Order of two Bloch levels at M in a simple cubic lattice with space group P4₂32

A particle in the infinite continuum has H = −∇² + V, with

V = −0.3 C₁ − C₂ + 0.2 C₃
C₁ = cos(x + y) + cos(x − y) + cyclic
C₂ = sin x sin y sin z
C₃ = cos 2x cos y − cos 2x cos z + cyclic

Lengths are in units of a/2π and energies of (2πħ/a)²/2m, for a cube of side a. Reciprocal vectors G = (h, j, l) have integer entries, and |G|² = h² + j² + l².

At Bloch vector k = (1/2, 1/2, 0), sector A is even under (x, y, z) → (−x, y, −z) and (−y + π, −x + π, −z + π). Sector B is odd under (−x, y, −z) and (−y + π, x + π, z + π). Bound their lowest levels, E_A and E_B, and Δ = E_B − E_A. “+ cyclic” adds the two images, under x → y → z → x, of all the terms before it in its sum.

Bounds are rounded outwards (lower ones down, upper ones up), and each term in a sum's upper bound is rounded up. Percentages, and bounds on Δ for this V, come from the printed numbers.

Term by term V ≥ −(0.3×6 + 1×1 + 0.2×6) = −4, and subdividing the cell proves V ≥ v = −1.81.

Sector A has symmetrized waves of kinetic energy 0.5, 1.5, 2.5, …, of which twelve are needed.

function | kinetic energy t | mean square
f₁ = cos(x/2) sin(y/2) | 0.5 | 1/4
f₂ = sin(x/2) cos(y/2) sin z | 1.5 | 1/8
f₃ = cos(3x/2) sin(y/2) − cos(x/2) sin(3y/2) | 2.5 | 1/2
f₄ = sin(3x/2) cos(y/2) sin z − sin(x/2) cos(3y/2) sin z | 3.5 | 1/4
f₅ = cos(3x/2) sin(y/2) cos z + cos(x/2) sin(3y/2) cos z | 3.5 | 1/4
f₆ = cos(3x/2) sin(3y/2) | 4.5 | 1/4
f₇ = cos(x/2) sin(y/2) cos 2z | 4.5 | 1/8
f₈ = sin(3x/2) cos(3y/2) sin z | 5.5 | 1/8
f₉ = cos(5x/2) sin(y/2) + cos(x/2) sin(5y/2) | 6.5 | 1/2
f₁₀ = cos(3x/2) sin(y/2) cos 2z − cos(x/2) sin(3y/2) cos 2z | 6.5 | 1/4
f₁₁ = cos(5x/2) sin(y/2) cos z − cos(x/2) sin(5y/2) cos z | 7.5 | 1/4
f₁₂ = cos(5x/2) sin(3y/2) − cos(3x/2) sin(5y/2) | 8.5 | 1/2

C₁f₁ = −(1/2) f₁ − (1/2) f₃ + f₅ + (1/2) f₆
C₂f₁ = (1/4) f₂ + (1/4) f₄ − (1/4) f₈
C₃f₁ = −(1/4) f₃ − (1/2) f₅ + (1/2) f₆ + f₇ − (1/4) f₉ + (1/2) f₁₀ − (1/2) f₁₁ + (1/4) f₁₂
Vf₁ = 0.15 f₁ − 0.25 f₂ + 0.1 f₃ − 0.25 f₄ − 0.4 f₅ − 0.05 f₆ + 0.2 f₇ + 0.25 f₈ − 0.05 f₉ + 0.1 f₁₀ − 0.1 f₁₁ + 0.05 f₁₂

So f₁ has energy θ = 0.5 + 0.15 = 0.65, and squared couplings (after normalization) w₂ = 0.25²/2 = 0.03125, w₃ = 0.1²×2 = 0.02, w₄ = 0.25² = 0.0625, w₅ = 0.4² = 0.16, w₆ = 0.05² = 0.0025, w₇ = 0.2²/2 = 0.02, w₈ = 0.25²/2 = 0.03125, w₉ = 0.05²×2 = 0.005, w₁₀ = 0.1² = 0.01, w₁₁ = 0.1² = 0.01 and w₁₂ = 0.05²×2 = 0.005. W = V − v is nonnegative with mean 1.96 in f₁, so Cauchy–Schwarz gives W ≥ |Wf₁⟩⟨Wf₁|/⟨f₁, Wf₁⟩ (Aronszajn). This rank-one term lifts the lowest level of −∇² + v from −1.31 to at least E, for any E between that and the next level, −0.31, at which Σ w/(t + v − E) ≤ 1.96²/(E + 1.31) − 1.96. At E = −0.33 the left side is 0.03125/0.02 + 0.02/1.02 + 0.2225/2.02 + 0.0225/3.02 + 0.03125/4.02 + 0.015/5.02 + 0.01/6.02 + 0.005/7.02 ≤ 1.563 + 0.020 + 0.111 + 0.008 + 0.008 + 0.003 + 0.002 + 0.001 = 1.716 and the right is at least 1.96, so E_A ≥ −0.33. V averages 0 in f₅, so f₁ + u f₅ has energy (0.65 − 0.8 u + 3.5 u²)/(1 + u²), and u = 0.14 gives E_A ≤ 0.60.

Sector B starts at t = 0.5, 1.5, 2.5, …, of which twelve are needed.

function | t | mean square
g₁ = sin(x/2) cos(y/2) | 0.5 | 1/4
g₂ = cos(x/2) sin(y/2) sin z | 1.5 | 1/8
g₃ = sin(3x/2) cos(y/2) − sin(x/2) cos(3y/2) | 2.5 | 1/2
g₄ = cos(3x/2) sin(y/2) sin z − cos(x/2) sin(3y/2) sin z | 3.5 | 1/4
g₅ = sin(3x/2) cos(y/2) cos z + sin(x/2) cos(3y/2) cos z | 3.5 | 1/4
g₆ = sin(3x/2) cos(3y/2) | 4.5 | 1/4
g₇ = sin(x/2) cos(y/2) cos 2z | 4.5 | 1/8
g₈ = cos(3x/2) sin(3y/2) sin z | 5.5 | 1/8
g₉ = sin(5x/2) cos(y/2) + sin(x/2) cos(5y/2) | 6.5 | 1/2
g₁₀ = sin(3x/2) cos(y/2) cos 2z − sin(x/2) cos(3y/2) cos 2z | 6.5 | 1/4
g₁₁ = sin(5x/2) cos(y/2) cos z − sin(x/2) cos(5y/2) cos z | 7.5 | 1/4
g₁₂ = sin(5x/2) cos(3y/2) − sin(3x/2) cos(5y/2) | 8.5 | 1/2

C₁g₁ = −(1/2) g₁ + (1/2) g₃ + g₅ + (1/2) g₆
C₂g₁ = (1/4) g₂ − (1/4) g₄ − (1/4) g₈
C₃g₁ = −(1/4) g₃ + (1/2) g₅ − (1/2) g₆ − g₇ + (1/4) g₉ + (1/2) g₁₀ − (1/2) g₁₁ + (1/4) g₁₂
Vg₁ = 0.15 g₁ − 0.25 g₂ − 0.2 g₃ + 0.25 g₄ − 0.2 g₅ − 0.25 g₆ − 0.2 g₇ + 0.25 g₈ + 0.05 g₉ + 0.1 g₁₀ − 0.1 g₁₁ + 0.05 g₁₂

Here θ = 0.5 + 0.15 = 0.65, and w₂ = 0.25²/2 = 0.03125, w₃ = 0.2²×2 = 0.08, w₄ = 0.25² = 0.0625, w₅ = 0.2² = 0.04, w₆ = 0.25² = 0.0625, w₇ = 0.2²/2 = 0.02, w₈ = 0.25²/2 = 0.03125, w₉ = 0.05²×2 = 0.005, w₁₀ = 0.1² = 0.01, w₁₁ = 0.1² = 0.01 and w₁₂ = 0.05²×2 = 0.005. Now W has mean 1.96, and E = −0.33 lies between −1.31 and −0.31. The sum is 0.03125/0.02 + 0.08/1.02 + 0.1025/2.02 + 0.0825/3.02 + 0.03125/4.02 + 0.015/5.02 + 0.01/6.02 + 0.005/7.02 ≤ 1.563 + 0.079 + 0.051 + 0.028 + 0.008 + 0.003 + 0.002 + 0.001 = 1.735, against 1.96²/0.98 − 1.96 ≥ 1.96, so E_B ≥ −0.33. V averages 0.25 in g₃, so g₁ + u g₃ has energy (0.65 − 0.8 u + 5.5 u²)/(1 + 2 u²), and u = 0.094 gives E_B ≤ 0.62.

So far −0.93 ≤ Δ ≤ 0.95, which leaves the order open. Now let P project on a sector's n functions of least kinetic energy, listed above or not. Ritz's upper bound ignores the rest. Schur's lower bound keeps the couplings to them, but lowers V to −1.81 among them. Aronszajn's lowers W = V + 1.81 ≥ 0 to WP(PWP)⁻¹PW, and also bounds the second level, which Temple's inequality needs.

sector | n | Ritz (upper) | Schur | Aronszajn | Temple | (upper − best lower)/splitting | time
A | 1 | 0.65 | −0.35 | −0.33 | no bound | 1.6×10⁴% | 5 ms
A | 3 | 0.61 | 0.37 | 0.40 | 0.17 | 3364% | 23 ms
A | 7 | 0.511 | 0.498 | 0.498 | 0.463 | 208% | 14 ms
A | 18 | 0.50310 | 0.50241 | 0.50241 | 0.49765 | 11% | 34 ms
A | 41 | 0.5025327 | 0.5025290 | 0.5025290 | 0.5024763 | 0.059% | 35 ms
A | 92 | 0.50252940 | 0.50252939 | 0.50252939 | 0.50252927 | 0.00016% | 30 ms
B | 1 | 0.65 | −0.35 | −0.33 | no bound | 1.6×10⁴% | 5 ms
B | 3 | 0.57 | 0.42 | 0.43 | 0.28 | 2243% | 6 ms
B | 7 | 0.508 | 0.491 | 0.491 | 0.438 | 272% | 7 ms
B | 18 | 0.49652 | 0.49624 | 0.49624 | 0.49377 | 4.5% | 8 ms
B | 41 | 0.4962916 | 0.4962869 | 0.4962870 | 0.4962137 | 0.074% | 12 ms
B | 92 | 0.49628745 | 0.49628743 | 0.49628743 | 0.49628725 | 0.00032% | 32 ms

Hence −0.00624197 ≤ Δ ≤ −0.00624194, and B is lower. Among all the levels at this k (uncertified), E_A is band 4 and E_B is band 3.

First-order perturbation theory gives Δ = 0, missing the splitting. Second order gives 0.65 − 0.03125/1 − 0.02/2 − 0.2225/3 − 0.0225/4 − 0.03125/5 − 0.015/6 − 0.01/7 − 0.005/8 ≈ 0.51815 for A, which is provably too high, by about 250% of |Δ|. For B it gives 0.65 − 0.03125/1 − 0.08/2 − 0.1025/3 − 0.0825/4 − 0.03125/5 − 0.015/6 − 0.01/7 − 0.005/8 ≈ 0.51315, which is provably too high, by about 270% of |Δ|.

By Hellmann–Feynman, ⟨C⟩ is a level's slope in that term's amplitude. The means in the converged states are uncertified, and the last column is proved.

term | mean in f₁ | in state A | in g₁ | in state B | Δ without the term
C₁ | −1/2 | 0.01 | −1/2 | 0.01 | [−0.00384, −0.00383]
C₂ | 0 | 0.14 | 0 | 0.14 | [−0.00343, −0.00342]
C₃ | 0 | −0.10 | 0 | −0.13 | [−0.000001, 0.000001]